Bounds on the lowest ²A₁ and ⁴B₂ levels of three electrons on charges 1/2, 3/2, 1/2, 1/2 and 1/2 (centred square, R = 2.5 bohr)

Three electrons move in the continuum around fixed point charges: X(2), X(3), X(4) and X(5) go round a square, at a distance R from X(1) at its centre, where R = 2.5. In atomic units Ĥ = h₁ + h₂ + h₃ + 1/r₁₂ + 1/r₁₃ + 1/r₂₃, with h = −∇²/2 − (1/2)/r_X(1) − (3/2)/r_X(2) − (1/2)/r_X(3) − (1/2)/r_X(4) − (1/2)/r_X(5). Energies omit the Coulomb energy among the centres, 3·(1/4)/2.5 + (3/4)/2.5 + 2·(1/4)/3.536 + 2·(3/4)/3.536 + (1/4)/5 + (3/4)/5 ≈ 1.366. The point group is C2v, with X(1) at (0, 0, −0.71), X(2) at (0, 0, 1.79), X(3) at (0, 2.50, −0.71) and X(4) at (0, 0, −3.21) and the others placed by symmetry. In each of the sectors ²A₁ (totally symmetric) and ⁴B₂ (transforming like y), the levels are E₀ ≤ E₁ ≤ …, with each multiplet counted once. Enclose E₀.

Bounds are rounded outwards (lower ones and ρ down, upper ones up). Percentage gaps come from the printed numbers.

The simplest bound unites the centres. With the hydrogen-like g_A = −∇²/2 − 3.5/r_A, h = (1/7)g_X(1) + (3/7)g_X(2) + (1/7)g_X(3) + (1/7)g_X(4) + (1/7)g_X(5), so dropping the repulsion and filling each g's shells gives at least −13.78125 for doublets (1s² 2s) and −9.1875 for quartets (1s 2s 2p). The states of h below −0.309 are counted by the eigenvalues above 1 of its Birman–Schwinger kernel. Expanding that in 1425 Sturmians, with a bound on the rest, shows that eigenvalue number 28 is at most 0.972, so there are only 27: 12×a₁ + 6×b₂ + 6×b₁ + 3×a₂. Gaussian orbitals |i⟩ approximate those, and 2×b₁ + 4×a₁ + b₂ more allow for correlation. Bounds on their residuals prove h ≥ Σ eᵢ|i⟩⟨i| − 0.309(1 − P), where P projects on all 34. These are the main ones used below, with their radius about the centre of charge, their mean inverse distance from each kind of centre (which shows where they sit) and their e:

orbital | √⟨r²⟩ | ⟨1/r_X(1)⟩ | ⟨1/r_X(2)⟩ | ⟨1/r_X(3)⟩ | ⟨1/r_X(4)⟩ | e
1a₁ | 2.00 | 0.43 | 1.46 | 0.29 | 0.21 | −1.7223
2a₁ | 2.22 | 0.74 | 0.46 | 0.40 | 0.40 | −1.1400
1b₂ | 2.85 | 0.41 | 0.37 | 0.46 | 0.26 | −0.9247
1b₁ | 2.95 | 0.39 | 0.42 | 0.29 | 0.24 | −0.8101
3a₁ | 3.5 | 0.41 | 0.33 | 0.30 | 0.62 | −0.7537
4a₁ | 3.8 | 0.36 | 0.37 | 0.32 | 0.21 | −0.7146
2b₂ | 3.6 | 0.31 | 0.37 | 0.32 | 0.25 | −0.6459
5a₁ | 4.2 | 0.31 | 0.35 | 0.31 | 0.21 | −0.5977
1a₂ | 4.2 | 0.27 | 0.26 | 0.27 | 0.21 | −0.5368

Without repulsion a configuration has its bare energy, the sum of its e. Bazley's projection restores part of the repulsion: by Cauchy–Schwarz, 1/r₁₂ is at least the operator that is (Q r₁₂ Q)⁻¹ on a set Q of orbital pairs and 0 elsewhere. One use of it is to split Ĥ into pairs, as half the sum of hᵢ + hⱼ + 2/rᵢⱼ. Each term is then above −2.258 (³A₁) as a triplet and −2.306 (¹A₁) as a singlet. That gives (3/4)(−2.258 − 2.306) ≥ −3.423 for doublets, which have on average 3/2 pairs of each kind, and (3/2)(−2.258) ≥ −3.387 for quartets, whose three pairs are all triplets. With the three projected repulsions kept together, a state with an electron outside P is only known to lie above the other two electrons' bound plus that electron's −0.309. That is a ceiling on the bounds, at −2.742 − 0.309 = −3.051 for doublets and −2.539 − 0.309 = −2.848 for quartets. With all pairs in Q, the sectors with the lowest bounds are:

sector | lowest configuration | bare | configurations | E₀ ≥
²A₁ | (1a₁)² 2a₁ | −1.7223 − 1.7223 − 1.1400 = −4.5846 | 3648 | −3.231
²B₂ | (1a₁)² 1b₂ | −1.7223 − 1.7223 − 0.9247 = −4.3693 | 3183 | −3.081
²B₁ | (1a₁)² 1b₁ | −1.7223 − 1.7223 − 0.8101 = −4.2547 | 3352 | ceiling
²A₂ | (1a₁)² 1a₂ | −1.7223 − 1.7223 − 0.5368 = −3.9814 | 2907 | ceiling
⁴B₂ | 1a₁ 2a₁ 1b₂ | −1.7223 − 1.1400 − 0.9247 = −3.7870 | 1476 | −2.898
⁴B₁ | 1a₁ 2a₁ 1b₁ | −1.7223 − 1.1400 − 0.8101 = −3.6724 | 1544 | ceiling
⁴A₁ | 1a₁ 2a₁ 3a₁ | −1.7223 − 1.1400 − 0.7537 = −3.6160 | 1560 | ceiling
⁴A₂ | 1a₁ 1b₂ 1b₁ | −1.7223 − 0.9247 − 0.8101 = −3.4571 | 1404 | ceiling

The next bare energies in ²A₁ are (1a₁)² 3a₁ at −4.1983, (1a₁)² 4a₁ at −4.1592 and (1a₁)² 5a₁ at −4.0423. The next bare energies in ⁴B₂ are 1a₁ 2a₁ 2b₂ at −3.5082, 1a₁ 1b₂ 3a₁ at −3.4007 and 1a₁ 1b₂ 4a₁ at −3.3616. With Q limited to pairs of the lowest orbitals (52 s in all), the ceiling and the first two levels' bounds are:

orbitals | ²A₁ ceiling | E₀ ≥ | E₁ ≥ | ⁴B₂ ceiling | E₀ ≥ | E₁ ≥
2 | −3.096 | −3.572 | −3.541 | −2.957 | −3.479 | −3.401
3 | −3.095 | −3.540 | −3.501 | −2.864 | −3.201 | −3.123
4 | −3.094 | −3.539 | −3.500 | −2.864 | −3.201 | −3.123
6 | −3.086 | −3.375 | −3.312 | −2.857 | −3.194 | −3.027
9 | −3.081 | −3.307 | −3.273 | −2.855 | −3.025 | −2.964
13 | −3.080 | −3.270 | −3.174 | −2.854 | −2.962 | −2.908
27 | −3.076 | −3.265 | ceiling | −2.853 | −2.905 | ceiling
30 | −3.071 | −3.256 | ceiling | −2.850 | −2.903 | ceiling
34 | −3.051 | −3.231 | ceiling | −2.848 | −2.898 | ceiling

For a normalized ψ of K symmetrized correlated Gaussians, λ = ⟨Ĥ⟩ is an upper bound and r = (Ĥ − λ)ψ is the residual. If λ < ρ ≤ E₁, then (Ĥ − E₀)(Ĥ − ρ) ≥ 0, which gives Temple's E₀ ≥ λ − ‖r‖²/(ρ − λ). Even with half its kinetic energy, h is certified to stay above −3.3. So with T the electrons' kinetic energy and any s > 0, Ĥ + c ≥ (T + s)/2 for c = 9.9 + s/2. Dividing the product by Ĥ + c discounts the residual's short wavelengths, and gives the weighted bound E₀ ≥ λ − μ(ρ + c)/(ρ − λ) for a certified μ ≥ 2⟨r|(T + s)⁻¹|r⟩. Both norms are rounded up far enough to cover the rounding of λ.

²A₁ has ρ = −3.051, s = 2 and c = 10.9:

K | λ | ‖r‖² | μ | Temple's bound | weighted bound | seconds
2 | −3.097 | 1.97 | 0.120 | −46.0 | −23.573 | 0.3
4 | −3.128 | 1.44 | 0.0617 | −21.9 | −9.418 | 0.6
8 | −3.155 | 1.15 | 0.0380 | −14.3 | −6.023 | 1.4
16 | −3.171 | 0.797 | 0.0199 | −9.82 | −4.473 | 3.2
32 | −3.180 | 0.586 | 0.00902 | −7.73 | −3.729 | 9.5
64 | −3.183 | 0.342 | 0.00313 | −5.78 | −3.370 | 37
128 | −3.1850 | 0.186 | 0.000973 | −4.58 | −3.2420 | 140

In the last row ρ − λ = 0.1340, so the weighted bound subtracts 0.000973·7.849/0.1340 ≤ 0.0570.

⁴B₂ has ρ = −2.848, s = 2 and c = 10.9:

K | λ | ‖r‖² | μ | Temple's bound | weighted bound | seconds
2 | −2.804 | 1.60 | 0.107 | no bound | no bound | 0.3
4 | −2.847 | 1.14 | 0.0452 | no bound | no bound | 0.6
8 | −2.867 | 0.889 | 0.0276 | −49.7 | −14.564 | 1.5
16 | −2.878 | 0.596 | 0.0137 | −22.8 | −6.556 | 3.5
32 | −2.885 | 0.373 | 0.00517 | −13.0 | −4.011 | 9.9
64 | −2.887 | 0.221 | 0.00164 | −8.56 | −3.226 | 40
128 | −2.887 | 0.129 | 0.000506 | −6.20 | −2.992 | 140

In the last row ρ − λ = 0.039, so the weighted bound subtracts 0.000506·8.052/0.039 ≤ 0.105.

Here are the lower bounds together. In brackets is each one's gap to the best upper bound, relative to the ionization energy (the ion's ground energy, from a separate trial function, less this level's upper bound: −2.711 + 3.185 = 0.474 for ²A₁) and the mean electron repulsion (0.798 for ⁴B₂).

method | ²A₁ | ⁴B₂
united centres | −13.782 (2236%) | −9.188 (790%)
bare | −4.5846 (295%) | −3.7870 (113%)
pairs | −3.423 (50%) | −3.387 (63%)
Bazley, 34 orbitals | −3.231 (9.7%) | −2.898 (1.4%)
Temple | −4.58 (294%) | −6.20 (415%)
weighted | −3.2420 (12%) | −2.992 (13%)
E₀ ∈ | [−3.231, −3.1850] | [−2.898, −2.887]

⁴B₂ − ²A₁ is in [0.2870, 0.344], and the first row whose bound on ⁴B₂ proves that order is "Bazley, 34 orbitals". The lowest doublet is ²A₁, as the same methods give ²B₂ ≥ −3.081 and at least −3.051 in every other sector. The lowest quartet is ⁴B₂, as the same methods give at least −2.848 in every other sector. The last trial functions have these means, which are not bounds (Σ runs over the electrons or their pairs, and equivalent centres are averaged):

state | kinetic energy | r₁₂ | Σ1/rᵢⱼ | Σ1/r_X(1) | Σ1/r_X(2) | Σ1/r_X(3) | Σ1/r_X(4)
²A₁ | 1.736 | 3.62 | 1.147 | 1.410 | 2.607 | 0.962 | 0.979
⁴B₂ | 1.703 | 4.28 | 0.798 | 1.348 | 2.087 | 1.127 | 0.916